Testing a 2-RDM bound against second-order perturbation theory: 6 electrons in 6 orbitals of carbonyl selenide with its O–C bond stretched to 1.35 Å

Carbonyl selenide (COSe, SMILES O=C=[Se]), with its O–C bond stretched from 1.15 to 1.35 Å. It lies along z. Bond lengths in Å: C–Se 1.67. We keep 6 electrons in 6 localized RHF/def2-SVP orbitals, and freeze the other 42. Filled in the mean field: 1 = σ(O–C), 2 = πx(O–C), 3 = πy(O–C). Empty: 4 = πx*(O–C–Se), 5 = πy*(O–C–Se), 6 = σ*(O–C).

H = Σ h_pq E_pq + ½ Σ (pq|rs)(E_pq E_rs − δ_qr E_ps), where E_pq = a_p†a_q + b_p†b_q, and a and b annihilate up and down electrons. Our bounds are for this finite model, defined by these rounded integrals, with h_pq = h_qp, (pq|rs) = (qp|rs) = (rs|pq) and all others zero. All energies are in millihartree.
h11 = −4245, h22 = −3506, h33 = −3506, h44 = −2329, h55 = −2329, h66 = −3031, h16 = −526, h24 = −457, h35 = −457
(11|11) = 825, (11|22) = 611, (11|33) = 611, (11|44) = 481, (11|55) = 481, (11|66) = 738, (22|22) = 649, (22|33) = 592, (22|44) = 412, (22|55) = 390, (22|66) = 593, (33|33) = 649, (33|44) = 390, (33|55) = 412, (33|66) = 593, (44|44) = 471, (44|55) = 434, (44|66) = 484, (55|55) = 471, (55|66) = 484, (66|66) = 717
(12|12) = 62, (13|13) = 62, (14|14) = 24, (15|15) = 24, (16|16) = 187, (23|23) = 29, (24|24) = 102, (25|25) = 9, (26|26) = 33, (34|34) = 9, (35|35) = 102, (36|36) = 33, (45|45) = 19, (46|46) = 37, (56|56) = 37
(11|16) = 65, (11|24) = 50, (11|35) = 50, (22|16) = 125, (22|24) = 133, (22|35) = 113, (33|16) = 125, (33|24) = 113, (33|35) = 133, (44|16) = −44, (44|24) = −31, (44|35) = −23, (55|16) = −44, (55|24) = −23, (55|35) = −31, (66|16) = 66, (66|24) = 55, (66|35) = 55
(12|14) = −7, (12|26) = 19, (12|46) = 38, (13|15) = −7, (13|36) = 19, (13|56) = 38, (14|26) = 22, (14|46) = −18, (15|36) = 22, (15|56) = −18, (16|24) = 106, (16|35) = 106, (23|25) = 10, (23|34) = 10, (23|45) = 11, (24|35) = 84, (25|34) = 9, (25|45) = −4, (34|45) = −4

To see why a bound on the energy E of the lowest singlet is loose, we weaken the correlation. Let F = Σ ε_p n_p, where ε is the diagonal of the Fock matrix, and replace H by F + λ(H − F). Does the bound get the energy right to second order in λ, and which conditions make it do so? The variational 2-RDM (two-electron reduced density matrix) lower bound, or bootstrap, is a semidefinite program. Its unknowns are the one- and two-body moments (expectation values), and it minimizes ⟨H⟩ under conditions that the true state meets. The moments that it finds, the minimizer, need not be those of any state. They can be taken real, and averaged over spin rotations and the changes of orbitals' signs that leave H unchanged. We start with the sum rules ⟨N⟩ = 6, ⟨E_pq N⟩ = 6⟨E_pq⟩ and ⟨S²⟩ = 0, and with ⟨O†O⟩ ≥ 0 for every O that removes two electrons (the P condition), adds two (Q) or moves one (G). At each step we try further conditions, shortlist them by their results, and from that list keep the cheapest that gains at least nine tenths as much as the best, as λ → 0 when we aim at weak coupling and otherwise at λ = 1. But if we aim at weak coupling and some get the second order right, we keep the cheapest of those.

For orbital 1, say, α1 = a1†a1, β1 = b1†b1, α1′ = 1 − α1, n1 = E11, m1 = 2 − n1, S1 is its spin, and z1, s1 and d1 project on zero, single and double occupation. A configuration lists the number of electrons in each orbital. The upper bound comes from a trial state, here the lowest singlet eigenvector, at −13534.546. Its main configurations, with their weights rounded down, are 222000 92.2%, 211110 1.8%, 202200 0.97%, 220020 0.97%, 112101 0.80%, 121011 0.80%. Numbers are computed in floating point unless they are called proved. Proved bounds are rounded outwards. Unproved energies and gains can be off by 1 in their last digit, as we round them so that they add up. Working uses the printed numbers, an expectation value given without working uses the unrounded moments, and a 0 may be a small number rounded.

The ε_p = h_pp + Σ_i [2(pp|ii) − (pi|pi)], summed over filled i, are −1100, −542, −542, 102, 102 and 564. The mean-field determinant has ⟨H⟩ = −13441.
Second-order perturbation theory lowers the energy by λ² times the sum over excitations of a squared matrix element divided by the rise in F. That is 4(84² − 84·9 + 9²)/1288 ≈ 19.82 for 23→45, 4(22² − 22·106 + 106²)/2308 ≈ 16.27 for 12→46, 4(22² − 22·106 + 106²)/2308 ≈ 16.27 for 13→56, 187²/3328 ≈ 10.51 for 11→66, 102²/1288 ≈ 8.08 for 22→44, 102²/1288 ≈ 8.08 for 33→55, 33²/2212 ≈ 0.49 for 22→66, 33²/2212 ≈ 0.49 for 33→66 and 0.61 for the rest, which add up to 80.62.

At λ = 1, ½ and ¼, the lowest singlet's energy less the determinant's, divided by λ², is −93.546, −83.191 and −80.847. The gaps that P, Q and G leave, divided by λ², are 4.128, 1.447 and 0.955. Their limit as λ → 0 comes from another semidefinite program, for the first- and second-order changes in the moments, and is 0.815. It isn't zero, so P, Q and G get even the second-order energy wrong.

Step 1. We aim at weak coupling, and look at λ = ¼, with the lowest eigenvector there as the trial state. We show a few of the moments, rounded, in units of 10⁻⁶. We mostly pick ones that differ a lot from the trial state's, or that a test below depends on.
moment | meaning | trial state | minimizer
d6 | σ*(O–C) doubly occupied | 249 | 304
n6 | electrons in σ*(O–C) | 1387 | 1383
S2·S3 | spin correlation of πx(O–C) and πy(O–C) | −97 | −161
S4·S5 | spin correlation of πx*(O–C–Se) and πy*(O–C–Se) | −97 | −161
S4·S6 | spin correlation of πx*(O–C–Se) and σ*(O–C) | −98 | −45
E62² | a pair from πx(O–C) to σ*(O–C) | −8191 | −14024
E52E43 | electrons from πx(O–C) to πy*(O–C–Se) and from πy(O–C) to πx*(O–C–Se) | 24113 | 21587
Against the trial state, the minimizer changes the terms of H that move no electrons by +0.079. Among the others, it saves most on moving two electrons from πx(O–C) and πy(O–C) to πx*(O–C–Se) and πy*(O–C–Se) (−0.092), then a pair from πx(O–C) to σ*(O–C) (−0.048), then a pair from πy(O–C) to σ*(O–C) (−0.048).
With K = n4 + n5 + n6 electrons excited, ⟨K(K − 1)⟩/⟨K⟩ would be 1 for double excitations alone. It is 1.00 in the trial state and 1.21 in the minimizer, whose excitations come in larger bunches.

To leading order, a double excitation's probability is the square of its amplitude, the moment that moves two electrons from given filled to given empty spin orbitals. So the sum of those squares, divided by half the number of excited electrons, should be at most 1 to that order. It is 0.984 in the trial state and 1.007 in the minimizer, which gets more amplitude than it pays for in excited electrons.

To find the numbered tests, we scan thousands of simple inequalities at the minimizer, and pick a few that it breaks, favouring short ones with a large estimated gain.

(1) X = α1′ + β6 − α6 takes integer values, so X(X − 1) ≥ 0.
⟨½X(X − 1)⟩ = ⟨α6 − α1′α6 + α1′β6 − α6β6⟩ = 691 − 671 + 271 − 304 = −13, which is impossible. The trial state gives 32.

(2) W = 8 S1·S6 + 3 S4·S6 vanishes unless σ*(O–C) has an unpaired electron. If only orbital 1 has one too, W ≥ −6, and if only 4 has, W ≥ −9/4. If both have, W is 11/4 in the quartet and −25/4 or ¾ in the doublets. So W ≥ −(25/4) s6.
⟨(25/4) s6 + 8 S1·S6 + 3 S4·S6⟩ = (25/4)(775) + 8(−601) + 3(−45) ≈ −99, which is impossible. The trial state gives 307.

Erdahl's T1 condition is ⟨O†O + OO†⟩ ≥ 0 for any sum O of products of three annihilators. The three-body terms cancel. T2 is like T1, but for products of a creator followed by two annihilators. T2′ extends T2 by letting each of its two squares add its own single annihilators, on any of the same orbitals, to O. Three sets in braces give the orbitals for each of O's three factors. Doublet or quartet limits O to that spin. We can ask that a few orbitals have a positive reduced density matrix, with only the electron numbers and spins that the other orbitals can complete. Its higher moments are new unknowns, shared with any other condition on those orbitals.
A condition's cost is its number of Lagrange multipliers: one for an equation or inequality, and r(r + 1)/2 for each spin block with r rows, which makes 2034 for P, Q and G.
Several candidates are chosen in advance, with each factor on all the filled or all the empty orbitals. They include two blocks of T2′ that we already expect, together, to get the second order right. To search for good orbitals for another condition, we estimate the gains of many choices at the λ that we look at, solve with up to three of the most promising, and list the best at that λ. Other candidates may just take the orbitals of a numbered test. In all we solve with 19 conditions, and list 13.
condition | cost | gap/λ² at 1 | at ½ | at ¼ | as λ → 0
(1) for every choice of orbitals | 30 | 4.128 | 1.447 | 0.940 | 0.786
(2) for every choice of orbitals | 120 | 4.128 | 1.447 | 0.947 | 0.806
quartet T1 | 210 | 3.914 | 1.296 | 0.816 | 0.769
density matrices of {1,2,6}, {1,3,6}, {1,4,6} and {1,5,6} | 420 | 3.891 | 1.332 | 0.787 | 0.561
T1 on {1,2,3}{4,5,6}{4,5,6} | 423 | 3.706 | 1.106 | 0.537 | 0.322
T2 on {1,2,3}†{4,5,6}{4,5,6} | 423 | 4.128 | 1.447 | 0.955 | 0.815
T2′ on {1,2,3}†{4,5,6}{4,5,6} | 825 | 4.067 | 1.380 | 0.835 | 0.507
T2′ on {4,5,6}†{1,2,3}{1,2,3} | 825 | 3.828 | 1.072 | 0.513 | 0.257
T1 on {2,6}{1,3,6}{1,2,3,4,5} | 925 | 3.375 | 1.012 | 0.526 | 0.385
T2′ on {1,5,6}†{3,5}{1,5,6} | 981 | 3.920 | 1.320 | 0.799 | 0.635
T2 on {1,2,4,6}†{4,6}{1,2,6} | 1200 | 3.882 | 1.288 | 0.753 | 0.567
T2′ on {1,2,3}†{4,5,6}{4,5,6} plus T2′ on {4,5,6}†{1,2,3}{1,2,3} | 1650 | 3.828 | 1.051 | 0.434 | 0.000
T2 on {4,5,6}†{1,2,3}{4,5,6} | 1863 | 3.795 | 1.175 | 0.571 | 0.342
The cheapest that gets the second order right, to these digits, is T2′ on {1,2,3}†{4,5,6}{4,5,6} plus T2′ on {4,5,6}†{1,2,3}{1,2,3}. We keep T2′ on {1,2,3}†{4,5,6}{4,5,6} plus T2′ on {4,5,6}†{1,2,3}{1,2,3}.

Step 2. We aim at full strength, and look at λ = 1. The unit is now 10⁻⁵.
moment | meaning | trial state | minimizer
n4 | electrons in πx*(O–C–Se) | 5769 | 6452
n5 | electrons in πy*(O–C–Se) | 5769 | 6452
m1n6 | holes in σ(O–C) times electrons in σ*(O–C) | 3752 | 4370
E64² | a pair from πx*(O–C–Se) to σ*(O–C) | 580 | 673
E42E53 | electrons from πx(O–C) to πx*(O–C–Se) and from πy(O–C) to πy*(O–C–Se) | −25634 | −27530
Against the trial state, the minimizer changes the terms of H that move no electrons by +9.17. Among the others, it saves most on moving two electrons from πx(O–C) and πy(O–C) to πx*(O–C–Se) and πy*(O–C–Se) (−3.13), then an electron from σ(O–C) to σ*(O–C) (−2.14), then a pair from σ(O–C) to σ*(O–C) (−2.10).

(3) This tests the amplitude for moving a pair from πx*(O–C–Se) to σ*(O–C) with the T1 operators u = a1a6b6, v = a1a4b4 and w = a1a5b5, writing (u,v) for ⟨u†v + vu†⟩.
(u,u) = ⟨α1α6β6 + α1′α6′β6′⟩ = ⟨α1′ − α1′α6 − α1′β6 + α6β6⟩ = 1530 − 1444 − 742 + 658 = 2
(v,v) = ⟨α1α4β4 + α1′α4′β4′⟩ = ⟨α1′ − α1′α4 − α1′β4 + α4β4⟩ = 1530 − 239 − 397 + 1307 = 2201
(w,w) = ⟨α1α5β5 + α1′α5′β5′⟩ = ⟨α1′ − α1′α5 − α1′β5 + α5β5⟩ = 1530 − 239 − 397 + 1307 = 2201
(u,v) = ⟨a6†b6†b4a4⟩ = 336
(u,w) = ⟨a6†b6†b5a5⟩ = 336
(v,w) = ⟨a5†b5†b4a4⟩ = 112
For O = 9u − v − w, (O,O) = 81(2) + 2201 + 2201 − 18(336) − 18(336) + 2(112) = −7308, which is impossible. The trial state gives 2500. Mixing in 7308/9808 ≈ 75% of the trial state would repair it, so alone it can close at most that much of the gap.

(4) X = n6 − m1, the electrons in σ(O–C) and σ*(O–C) less 2, takes integer values, so X² ≥ X.
⟨X⟩ = ⟨n6 − m1⟩ = 3101 − 3061 = 40
⟨X²⟩ = ⟨m1 + n6 + 2 z1 + 2 d6 − 2 m1n6⟩ = 3061 + 3101 + 2(631) + 2(658) − 2(4370) = 0
⟨½X(X − 1)⟩ = ½(0) − ½(40) = −20, which is impossible. The trial state gives 144.

Braces limit O to some orbitals.
We solve with 11 conditions, and list 8.
condition | cost | gap/λ² at 1 | at ½ | at ¼ | as λ → 0
(3) alone | 1 | 3.692 | 1.048 | 0.434 | 0.000
(4) for every choice of orbitals | 15 | 3.818 | 1.051 | 0.434 | 0.000
quartet T1 | 210 | 3.701 | 1.013 | 0.430 | 0.000
T1 on {1,2,3}{1,2,3}{4,5,6} | 423 | 3.510 | 0.985 | 0.414 | 0.000
T1 on {1,2,3}{4,5,6}{4,5,6} | 423 | 3.560 | 0.985 | 0.409 | 0.000
density matrix of {1,2,3,6} | 860 | 3.486 | 0.992 | 0.420 | 0.000
T1 on {1,2,3,4,6} | 875 | 3.437 | 0.988 | 0.419 | 0.000
T2 on {1,2,3}†{1,2,3}{4,5,6} | 1863 | 3.598 | 1.011 | 0.414 | 0.000
We keep T1 on {1,2,3,4,6}.

Step 3. We aim at full strength, and look at λ = 1.
moment | meaning | trial state | minimizer
m2 | holes in πx(O–C) | 5839 | 6455
n4 | electrons in πx*(O–C–Se) | 5769 | 6409
m1n6 | holes in σ(O–C) times electrons in σ*(O–C) | 3752 | 4146
m3n5 | holes in πy(O–C) times electrons in πy*(O–C–Se) | 7944 | 8722
E42E53 | electrons from πx(O–C) to πx*(O–C–Se) and from πy(O–C) to πy*(O–C–Se) | −25634 | −26924
Against the trial state, the minimizer changes the terms of H that move no electrons by +8.13. Among the others, it saves most on moving two electrons from πx(O–C) and πy(O–C) to πx*(O–C–Se) and πy*(O–C–Se) (−2.13), then an electron from πy(O–C) to πy*(O–C–Se) (−1.81), then two electrons from σ(O–C) and πx(O–C) to πx*(O–C–Se) and σ*(O–C) (−1.63).

(5) This tests the amplitude for moving two electrons from πy(O–C) and πy*(O–C–Se) to σ(O–C) and σ*(O–C) with the T2 operators u = b2†a1a6, v = b2†a3a5 and w = b2†a2a4.
(u,u) = ⟨α1β2′α6 + α1′β2α6′⟩ = ⟨α1′ − α1′β2′ − α1′α6 + β2′α6⟩ = 1505 − 463 − 1403 + 421 = 60
(v,v) = ⟨β2′α3α5 + β2α3′α5′⟩ = ⟨α3′ − β2′α3′ + β2′α5 − α3′α5⟩ = 3186 − 772 + 757 − 3038 = 133
(w,w) = ⟨α2β2′α4 + α2′β2α4′⟩ = ⟨α2′ − α2′β2′ − α2′α4 + β2′α4⟩ = 3227 − 1325 − 3082 + 1382 = 202
(u,v) = ⟨a1†a6†a5a3⟩ = −100
(u,w) = ⟨a1†a6†a4a2⟩ = −63
(v,w) = ⟨a3†a5†a4a2⟩ = −13
For O = 5u + 3v + 2w, (O,O) = 25(60) + 9(133) + 4(202) + 30(−100) + 20(−63) + 12(−13) = −911, which is impossible. The trial state gives 654.

We solve with 8 conditions, and list 5.
condition | cost | gap/λ² at 1 | at ½ | at ¼ | as λ → 0
T2 on {2}†{1,2,3}{4,5,6} | 216 | 3.382 | 0.987 | 0.419 | 0.000
T1 on {1,2,3}{4,5,6}{4,5,6} | 423 | 3.266 | 0.923 | 0.389 | 0.000
density matrix of {1,3,5,6} | 860 | 2.593 | 0.643 | 0.265 | 0.000
all of T1 | 2695 | 2.609 | 0.767 | 0.321 | 0.000
T2′ on {1,3,5,6} | 2928 | 2.881 | 0.791 | 0.326 | 0.000
We keep the density matrix of {1,3,5,6}.

Step 4. We aim at full strength, and look at λ = 1. The unit is now 10⁻⁴.
moment | meaning | trial state | minimizer
m2 | holes in πx(O–C) | 584 | 632
n4 | electrons in πx*(O–C–Se) | 577 | 622
n5 | electrons in πy*(O–C–Se) | 577 | 615
E61E42 | electrons from σ(O–C) to σ*(O–C) and from πx(O–C) to πx*(O–C–Se) | −1634 | −1732
E61E53 | electrons from σ(O–C) to σ*(O–C) and from πy(O–C) to πy*(O–C–Se) | −1634 | −1722
Against the trial state, the minimizer changes the terms of H that move no electrons by +6.47. Among the others, it saves most on moving two electrons from σ(O–C) and πx(O–C) to πx*(O–C–Se) and σ*(O–C) (−2.39), then two electrons from σ(O–C) and πy(O–C) to πy*(O–C–Se) and σ*(O–C) (−1.80), then a pair from πx(O–C) to πx*(O–C–Se) (−1.48).

We solve with 7 conditions, and list 5.
condition | cost | gap/λ² at 1 | at ½ | at ¼ | as λ → 0
T1 on {1,2,3}{1,2,3}{4,5,6} | 423 | 2.533 | 0.642 | 0.263 | 0.000
T2 on {1,2,3}†{1,2,3}{4,5,6} | 1863 | 2.557 | 0.643 | 0.264 | 0.000
T2′ on {1,2,4,6}†{1,2,4}{2,4,6} | 2380 | 2.468 | 0.538 | 0.182 | 0.000
quartet T2 | 4095 | 2.461 | 0.609 | 0.230 | 0.000
T2 on {1,2,3,4,5,6}†{2,4}{2,3,4,5,6} | 5559 | 2.070 | 0.639 | 0.265 | 0.000
We keep T2 on {1,2,3,4,5,6}†{2,4}{2,3,4,5,6}.

At λ = 1 the gap is now 2.070, and the error in the second-order energy has gone from 0.815 to 0.000. Leaving out each addition in turn would lose 0.000, 0.482, 0.728 and 0.523 at λ = 1. For comparison, P, Q and G would leave 2.609 with all of T1 at a cost of 2695, or 0.445 with all of T2′ at a cost of 30201.

For the conditions that we kept, the Lagrange multipliers write H as a constant plus terms with nonnegative expectation values (a sum-of-squares certificate, too long to print). Rounding them and the trial state, checking in exact arithmetic and rounding the result outwards proves −13536.616 ≤ E ≤ −13534.546.
Evaluating the certificate in the trial state shows where the remaining gap is, rounded so as to add up: 0.104 in P, 0.125 in Q, 0.918 in G, 0.230 in T1 on {1,2,3,4,6}, 0.185 in the density matrix of {1,3,5,6} and 0.508 in T2 on {1,2,3,4,5,6}†{2,4}{2,3,4,5,6}. The other condition has under 0.001.